Casimir bounds for Fe₉ as a ring of 9 with second-neighbour bonds

All 9 sites are Fe³⁺ (s = 5/2). H = Σ J Sᵢ·Sⱼ over 18 bonds (model values, cm⁻¹):
J = 60 on 1–2, 1–9, 2–3, 3–4, 4–5, 5–6, 6–7, 7–8, 8–9
J = 10 on 1–3, 1–8, 2–4, 2–9, 3–5, 4–6, 5–7, 6–8, 7–9
Bound E₀, the lowest of its 1.0×10⁷ energies, by splitting H into solvable pieces.

Bounds are rounded outwards (lower ones down, upper ones up). Gaps, the slack and its shares come from the printed numbers.

If H is a sum of pieces, E₀ is at least the sum of their lowest eigenvalues. S(A) sums the spins on the sites A, so S(A)² = Σ s(s+1) + 2Σ Sᵢ·Sⱼ. Two such spins of sizes a and b, coupled to c (written a ⊗ b → c), have S(A)·S(B) = [c(c+1) − a(a+1) − b(b+1)]/2. Images are under the 18 symmetries generated by (2 9)(3 8)(4 7)(5 6) and (1 2 3 4 5 6 7 8 9).

Minimizing each bond, E₀ ≥ −9×60×(5/2)×(5/2 + 1) − 9×10×(5/2)×(5/2 + 1) = −5512.5. That would need S₁·S(2,3,8,9) = −4×8.75 = −35, below its minimum −27.5.

A star is a site with some of its neighbours. A linear program shares the couplings among stars:
  5 S₁·S(2,3,8,9) ≥ −5×(5/2)×(10 + 1) = −137.5 [9 images]
  25 S₁·S(2,9) ≥ −25×(5/2)×(5 + 1) = −375 [9 images]
Pairs in several pieces get their full J: 2×25 + 2×5 = 60 on 1–2; 2×5 = 10 on 1–3 (and pairs equivalent by symmetry). So E₀ ≥ −9×137.5 − 9×375 = −4612.5. No weights do better: ⟨Sᵢ·Sⱼ⟩ = −7.5 on 1–2, 1–9, 2–3, 3–4, 4–5, 5–6, 6–7, 7–8, 8–9; −6.25 on 1–3, 1–8, 2–4, 2–9, 3–5, 4–6, 5–7, 6–8, 7–9 obeys all such inequalities at this energy. But it makes S(1,2,3)² = 26.25 + 2×(−2×7.5 − 6.25) = −16.25, below its minimum 0.75.

Adding triangles:
  20 S₁·S(2,9) ≥ −20×(5/2)×(5 + 1) = −300 [9 images]
  5 S(1,2,3)² ≥ 5×(1/2)×(3/2) = 3.75 [9 images]
Pairs in several pieces get their full J: 2×20 + 2×10 = 60 on 1–2 (and pairs equivalent by symmetry). Subtract the squares' s(s+1) terms, 135×8.75 = 1181.25. So E₀ ≥ −9×300 + 9×3.75 − 1181.25 = −3847.5. Bicliques such as S(1,2)·S(3,9) gain nothing.

S(A)², S(B)² and S(A)·S(B) commute, so mixed pieces are solvable too, bonded or not:
  −0.2 S(1,2,3)·S(5,6,7,8) + 0.1 S(1,2,3)² + 0.1 S(5,6,7,8)² is least at 1/2 ⊗ 0 → 1/2: −0.2×0 + 0.1×0.75 + 0.1×0 = 0.075 [9 images]
  −0.2 S₁·S(3,5,6,8) + 0.1 S(3,5,6,8)² is least at 5/2 ⊗ 2 → 9/2: −0.2×5 + 0.1×6 = −0.4 [9 images]
  29.4 S₁·S(2,9) + 7.3 S(2,9)² is least at 5/2 ⊗ 5 → 5/2: 29.4×(−15) + 7.3×30 = −222 [9 images]
  −2.4 S₁·S(3,8) + 0.7 S(3,8)² is least at 5/2 ⊗ 4 → 13/2: −2.4×10 + 0.7×20 = −10 [9 images]
  0.2 S₁·S₄ ≥ −0.2×(5/2)×(5/2 + 1) = −1.75; likewise S₁·S₇, S₂·S₅, S₂·S₈, S₃·S₆, S₃·S₉, S₄·S₇, S₅·S₈ and S₆·S₉
Pairs in several pieces get their full J: 2×29.4 + 6×0.2 = 60 on 1–2; 14.6 + 5×0.2 − 4×0.2 − 2×2.4 = 10 on 1–3; 4×0.2 − 4×0.2 = 0 on 1–4; 1.4 + 0.2 − 8×0.2 = 0 on 1–5 (and pairs equivalent by symmetry). Subtract the squares' s(s+1) terms, 153.9×8.75 = 1346.625. So E₀ ≥ 9×0.075 − 9×0.4 − 9×222 − 9×10 − 9×1.75 − 1346.625 = −3453.3.

Any state's mean energy bounds E₀ from above. A collinear state with 2, 4, 6, 8 down frustrates 1–3, 1–9, 2–4, 3–5, 4–6, 5–7, 6–8, 7–9 and gives −8×375 − 2×62.5 + 7×62.5 + 375 = −2312.5. In a coupled state Sᵢ acts as gᵢS(A) (projection theorem), with g = 1 at first. Joining A to B adds the energy K times the product S(A)·S(B), where K = Σ J gᵢgⱼ over the bonds between them:
  Align S(2,9) to 5: g = 1/2, inner bonds 10×6.25 = 62.5.
  S₃ with S₄, 5/2 ⊗ 5/2 → 2: product (6 − 8.75 − 8.75)/2 = −5.75, K = 60, energy −345; g scales by 1/2 and 1/2.
  S₁ with S(2,9), 5/2 ⊗ 5 → 5/2: product (8.75 − 8.75 − 30)/2 = −15, K = 2×60×(1/2) = 60, energy −900; g scales by (8.75 − 15)/8.75 = −5/7 and 12/7.
  S(1,2,9) with S₇, 5/2 ⊗ 5/2 → 5: product (30 − 8.75 − 8.75)/2 = 6.25, K = 10×(6/7) = 60/7, energy 375/7; g scales by 1/2 and 1/2.
  S(1,2,7,9) with S₈, 5 ⊗ 5/2 → 5/2: product (8.75 − 30 − 8.75)/2 = −15, K = 10×(−5/14) + 60×(1/2) + 60×(3/7) = 365/7, energy −5475/7; g scales by (30 − 15)/8.75 = 12/7 and −5/7.
  S(3,4) with S₆, 2 ⊗ 5/2 → 9/2: product (24.75 − 6 − 8.75)/2 = 5, K = 10×(1/2) = 5, energy 25; g scales by (6 + 5)/24.75 = 4/9 and 5/9.
  S(1,2,7,8,9) with S₅, 5/2 ⊗ 5/2 → 5: product (30 − 8.75 − 8.75)/2 = 6.25, K = 10×(6/7) = 60/7, energy 375/7; g scales by 1/2 and 1/2.
  S(1,2,5,7,8,9) with S(3,4,6), 5 ⊗ 9/2 → 1/2: product (0.75 − 30 − 24.75)/2 = −27, K = 18425/441, energy −55275/49.
So E₀ ≤ 62.5 − 345 − 900 + 2×375/7 − 5475/7 + 25 − 55275/49 < −2960.5, with S = 1/2.

method | certified E₀ | relative gap to −3343.9
18 bonds | ≥ −5512.5 | 65%
+ 99 stars | ≥ −4612.5 | 38%
+ 9 triangles | ≥ −3847.5 | 15%
+ 9 bicliques | ≥ −3847.5 | 15%
45 pieces as above | ≥ −3453.3 | 3.3%
best mixed pieces found (<0.1 s) | ≥ −3432.1 | 2.6%
SDP, ⟨O†O⟩ ≥ 0 for O linear in the spins (4 moments, <0.1 s) | ≥ −3836.8 | 15%
SDP, O quadratic (54 moments, <0.1 s) | ≥ −3377.5 | 1.0%
collinear | ≤ −2312.5 | 31%
coupled | ≤ −2960.5 | 11%
matrix-product state (80 multiplets kept, S = 1/2, 1 s) | ≤ −3343.9 | 0

Uncertified ⟨Sᵢ·Sⱼ⟩, averaged over images, in the matrix-product state (coupled state in brackets): −6.90 (−5.98) on 1–2, 4.27 (2.98) on 1–3. The last split's slack, −3343.9 + 3453.3 = 109.4, divides among its pieces by how far their means in that state (from unrounded correlations) exceed their minima:
piece | mean | minimum | share with images
29.4 S₁·S(2,9) + 7.3 S(2,9)² | −215.9 | −222 | 50%
−2.4 S₁·S(3,8) + 0.7 S(3,8)² | −7.1 | −10 | 24%
−0.2 S₁·S(3,5,6,8) + 0.1 S(3,5,6,8)² | 0.96 | −0.4 | 11%
0.2 S₁·S₄ | −0.5 | −1.75 | 10%
−0.2 S(1,2,3)·S(5,6,7,8) + 0.1 S(1,2,3)² + 0.1 S(5,6,7,8)² | 0.61 | 0.075 | 4%
Rounding makes the shares total 99%.